OH⁸⁺ at a bond length of 0.15: a lower bound from the local energy, built term by term

An electron moves around two fixed nuclei on the z axis: A, of charge 8, at z = −0.075, and B, of charge 1, at z = 0.075. Its distances are a from A and b from B. E is the ground-state energy. In atomic units, without the constant Coulomb energy between A and B,
  H = −∇²/2 + V, with V = −8/a − 1/b.
A large variational calculation gives E ≈ −37.4987 (computed), and the continuum starts at 0. The task is to prove a lower bound without a basis set.

Use the prolate spheroidal coordinates λ = 20(a + b)/3 and μ = 20(a − b)/3, and let p = λ² − μ², so that λ ≥ 1, −1 ≤ μ ≤ 1 and V = 280μ/(3p) − 120λ/p. The lowest state is unique and has no nodes, so it is a function of λ and μ. With Δ = ∇²,
  |∇λ|² = 1600(λ² − 1)/(9p), |∇μ|² = 1600(1 − μ²)/(9p), ∇λ·∇μ = 0, Δλ = 3200λ/(9p), Δμ = −3200μ/(9p).

The local energy of φ = exp(−S) is
  W = Hφ/φ = V + ΔS/2 − |∇S|²/2.
For any state ψ of this form, integration by parts gives ⟨ψ|H − W|ψ⟩ = ∫|∇ψ − ψ∇φ/φ|²/2 ≥ 0, so E ≥ inf W (Barta's inequality). Here S must be finite inside the region. It may have cusps, but no kink across a surface, which would add a delta function to W. W is concave in the coefficients of S, so optimizing them is a convex problem with one constraint for each configuration, and only a few constraints are active. Adding a multiple of f to S changes W at the rate Δf/2 − ∇S·∇f. It can raise the best bound by at most its coefficient times the sum of these rates, weighted by the active constraints' Lagrange multipliers. Limits are for ε → 0⁺. Where W diverges, the constraint is that its leading coefficient is not negative, and the rates are those of that coefficient. The rates use the printed coefficients. Multipliers and optimized values are only computed. The multipliers add up to 1, apart from those where W diverges, and negligible ones are left out. “Proved” means that W ≥ the bound, with its denominators cleared, was verified rigorously for all configurations by Bernstein subdivision. Proved bounds are rounded down, and the gaps and their percentages come from the bounds and E as printed.

Start with S = αλ + βμ, for which
  W = −800α²(λ² − 1)/(9p) − 800β²(1 − μ²)/(9p) + 40(40α − 27)λ/(9p) + 40(21 − 40β)μ/(9p).
With β = 0.525 and α = 0.675, E ≥ −40.5 is proved, which leaves a gap of 3.0 to the computed E.
At the optimum, the active constraints are:
  (1) λ = 6, μ = 1 (on the axis, 0.38 from B): W = −800α²/9 + 640α/21 − 320β/63 − 376/21, multiplier 1
  (2) λ = 1, μ = ε − 1 (at A): εW → 800α/9 + 800β/9 − 320/3, multiplier 0.53
  (3) λ = 1 + ε, μ = 1 (at B): εW → 800α/9 − 800β/9 − 40/3, multiplier 0.47
Constraint (1) lies on μ = 1, where
  W = −800α²/9 + 40(21 − 40β)/(9(λ² − 1)) + 40(40α − 27)λ/(9(λ² − 1)).

Each new term comes from a scan of simple ones, with constants sized from the variational wave function. Every candidate in turn is added, with all the coefficients roughly optimized, and one is picked by how much of the gap it closes, with a penalty for a long Δf. The other candidates shown are sampled afterwards, favouring those that gain, but leaving out any that beat it or nearly tie. Pairs of the candidates shown are tried too, though some may be skipped. A pair is kept only if it looks clearly better than those tried that include the term picked and have no tiny coefficient. The search also tries dropping a term that it added earlier, or changing any constant in it. These tries are reported only when they are adopted.

Round 1. About 16 candidates are tried for a term γf, including these:
  f = μ²/(1 + μ²), Δf = (3200(1 − 3μ²)/(1 + μ²) + 3200(7μ⁴ − 5μ²)/(1 + μ²)² + 12800(μ⁴ − μ⁶)/(1 + μ²)³)/(9p).
  f = μ⁴, Δf = 6400(3μ² − 5μ⁴)/(9p).
  f = μ/λ, Δf = −3200(μ/λ³ + μ/λ)/(9p).
  f = λμ², Δf = 3200(λ − 2λμ²)/(9p).
  f = λμ, Δf = 0.
  f = μ³, Δf = 3200(μ − 2μ³)/(3p).
  f = ln(6 − μ), Δf = (3200μ/(6 − μ) − 1600(1 − μ²)/(6 − μ)²)/(9p).
With all the coefficients optimized again:
  f | rates at (1), (2), (3) | weighted sum | best γ | bound
  μ²/(1 + μ²) | −2.5, −44, −44 | −47 | −0.053 | −38.9
  μ⁴ | −20, −360, −360 | −380 | −0.012 | −38.7
  μ/λ | 2.5, 180, −180 | 13 | no gain (meaning under about 1% of what is left to gain)
  λμ² | −150, −89, −89 | −240 | −0.020 | −39.1
  λμ | −120, 0, 0 | −120 | no gain
  μ³ | −15.2, 267, −267 | 0.82 | no gain
  ln(6 − μ) | 1.0, −13, 18 | 2.6 | 1.6 | −37.9
Keep ln(6 − μ), so that S = αλ + βμ + γ ln(6 − μ).
With γ = 1.63, β = 0.806 and α = 0.64, E ≥ −37.91 is proved, which leaves a gap of 0.41.
At the optimum, the active constraints are:
  (1) λ = 2.05, μ = −0.56 (0.11 from A): multiplier 0.88
  (2) λ = 2.05, μ = 1 (on the axis, 0.079 from B): multiplier 0.12

Round 2. About 15 candidates are tried for a term δf, including these:
  f = ln(10 + λ), Δf = (3200λ/(10 + λ) − 1600(λ² − 1)/(10 + λ)²)/(9p).
  f = λμ².
  f = ln(2 − μ), Δf = (3200μ/(2 − μ) − 1600(1 − μ²)/(2 − μ)²)/(9p).
  f = μ/λ.
  f = ln(1 + λ), Δf = 1600/(9(λ² − μ²)).
With all the coefficients optimized again:
  f | rates at (1), (2) | weighted sum | best δ | bound
  ln(10 + λ) | −0.50, −0.61 | −0.51 | −0.16 | −37.82
  λμ² | 46, −230 | 13 | 0.0025 | −37.88
  ln(2 − μ) | −5.6, 56 | 1.8 | 0.057 | −37.83
  μ/λ | −5.6, −6.4 | −5.7 | −0.0078 | −37.86
  ln(1 + λ) | −7.9, −9.5 | −8.1 | −0.038 | −37.59
Keep ln(1 + λ), so that S = αλ + βμ + γ ln(6 − μ) + δ ln(1 + λ).
With δ = −0.0382, γ = 1.6, β = 0.801 and α = 0.6503, E ≥ −37.595 is proved, which leaves a gap of 0.096.
At the optimum, the active constraints are:
  (1) λ = 1.78, μ = −0.56 (0.092 from A): multiplier 0.72
  (2) λ = 1/ε + 1, μ = 0 (far away, in the midplane): W → −800α²/9, multiplier 0.18
  (3) λ = 1.8, μ = 1 (on the axis, 0.060 from B): multiplier 0.1
Constraint (2) lies on λ = 1/ε + 1, where
  W → −800α²/9.

Round 3. Try other constants in the term ln(6 − μ), written as ln(1 + k − μ):
  k = 1: −37.661
  k = 2: −37.534
  k = 10: −37.668
Keep k = 2, so that S = αλ + βμ + γ ln(3 − μ) + δ ln(1 + λ).
With δ = −0.039, γ = 0.42, β = 0.6748 and α = 0.6498, E ≥ −37.535 is proved, which leaves a gap of 0.036.
At the optimum, the active constraints are:
  (1) λ = 1.8, μ = 0.1 (0.13 from B): multiplier 0.58
  (2) λ = 1.76, μ = −1 (on the axis, 0.057 from A): multiplier 0.24
  (3) λ = 1/ε + 1, μ = 0 (far away, in the midplane): W → −800α²/9, multiplier 0.18
Constraint (2) lies on μ = −1, where
  W = 1600δλ/(9(1 + λ)(λ² − 1)) − 800δ/(9(1 + λ)²) + 40(40β − 10γ − 21)/(9(λ² − 1)) + 40(40α − 27)λ/(9(λ² − 1)) − 800(α + δ/(1 + λ))²/9.

Round 4. About 11 candidates are tried for a term ηf, including these:
  f = μ/λ.
  f = ln(1.5 − μ), Δf = (3200μ/(1.5 − μ) − 1600(1 − μ²)/(1.5 − μ)²)/(9p).
  f = μ²/(0.3 + μ²), Δf = (3200(1 − 3μ²)/(0.3 + μ²) + 3200(7μ⁴ − 5μ²)/(0.3 + μ²)² + 12800(μ⁴ − μ⁶)/(0.3 + μ²)³)/(9p).
  f = μ⁴.
  f = μ²/λ, Δf = 3200(1/λ − μ²/λ³ − 3μ²/λ)/(9p).
With all the coefficients optimized again:
  f | rates at (1), (2), (3) | weighted sum | best η | bound
  μ/λ | −18, 27, 0 | −4.0 | no gain
  ln(1.5 − μ) | 11, −34, 0 | −1.8 | −0.014 | −37.508
  μ²/(0.3 + μ²) | 130, −30, 0 | 68 | 0.000077 | −37.531
  μ⁴ | 3.1, −340, 0 | −80 | −0.00011 | −37.530
  μ²/λ | 26.6, −75.4, 0 | −2.7 | no gain
Keep ln(1.5 − μ), so that S = αλ + βμ + γ ln(3 − μ) + δ ln(1 + λ) + η ln(1.5 − μ).
With η = −0.0143, δ = −0.0394, γ = 0.4531, β = 0.67777 and α = 0.64959, E ≥ −37.5086 is proved, which leaves a gap of 0.0099.
At the optimum, the active constraints are:
  (1) λ = 1.79, μ = 0.12 (0.13 from B): multiplier 0.44
  (2) λ = 1.78, μ = −0.84 (0.071 from A): multiplier 0.36
  (3) λ = 1/ε + 1, μ = 0 (far away, in the midplane): W → −800α²/9, multiplier 0.18
  (4) λ = 1.8, μ = 1 (on the axis, 0.060 from B): multiplier 0.02

Round 5. About 10 candidates are tried for a term ζf, including these:
  f = μ/λ.
  f = μ⁴/λ², Δf = 3200(2μ²/λ² − μ⁴/λ⁴ − 3μ⁴/λ²)/(3p).
  f = μ³.
  f = λμ.
With all the coefficients optimized again:
  f | rates at (1), (2), (3), (4) | weighted sum | best ζ | bound
  μ/λ | −18, 12, 0, −23 | −4.1 | −0.000044 | −37.5083
  μ⁴/λ² | 1.4, 10, 0, −57 | 3.1 | no gain
  μ³ | 18, 49, 0, −240 | 21 | 0.00012 | −37.5073
  λμ | −62, 62, 0, −110 | −7.2 | no gain
Keep μ³, so that S = αλ + βμ + γ ln(3 − μ) + δ ln(1 + λ) + η ln(1.5 − μ) + ζμ³.
With ζ = 0.0001, η = −0.013, δ = −0.03944, γ = 0.4455, β = 0.67625 and α = 0.64958, E ≥ −37.5077 is proved, which leaves a gap of 0.0090.
At the optimum, the active constraints are:
  (1) λ = 1.79, μ = −0.74 (0.079 from A): multiplier 0.47
  (2) λ = 1.78, μ = 0.26 (0.11 from B): multiplier 0.33
  (3) λ = 1/ε + 1, μ = 0 (far away, in the midplane): W → −800α²/9, multiplier 0.18
  (4) λ = 1.8, μ = 1 (on the axis, 0.060 from B): multiplier 0.02

Round 6. About 9 candidates are tried for a term κf, including these:
  f = λμ².
  f = μ⁴.
  f = λμ.
  f = μ²/λ.
  f = μ²/(1 + μ²).
  f = μ⁴/λ².
With all the coefficients optimized again:
  f | rates at (1), (2), (3), (4) | weighted sum | best κ | bound
  λμ² | −18, 57, 0, −260 | 5.2 | no gain
  μ⁴ | 47, 19, 0, −320 | 22 | 0.00025 | −37.5030
  λμ | 39, −70, 0, −110 | −7.0 | no gain
  μ²/λ | −0.31, 18, 0, −67 | 4.5 | 0.000079 | −37.5072
  μ²/(1 + μ²) | −25, 15, 0, −40 | −7.6 | −0.00055 | −37.5040
  μ⁴/λ² | 25, 6.0, 0, −57 | 13 | 0.000045 | −37.5070
Keep μ⁴, so that S = αλ + βμ + γ ln(3 − μ) + δ ln(1 + λ) + η ln(1.5 − μ) + ζμ³ + κμ⁴.
With κ = 0.00025, ζ = 0.00055, η = −0.0081, δ = −0.0395, γ = 0.422, β = 0.67188 and α = 0.649546, E ≥ −37.5032 is proved, which leaves a gap of 0.0045.

In all, S = 0.649546λ + 0.67188μ + 0.422 ln(3 − μ) − 0.0395 ln(1 + λ) − 0.0081 ln(1.5 − μ) + 0.00055μ³ + 0.00025μ⁴
gives E ≥ −37.5032. The gap is 0.15% of the first one, and 0.012% of the binding energy. Optimized, all the terms give −37.5030, and leaving out one that was added earlier would give:
  without ln(3 − μ): −37.581
  without ln(1 + λ): −37.82
  without ln(1.5 − μ): −37.5080
  without μ³: −37.5083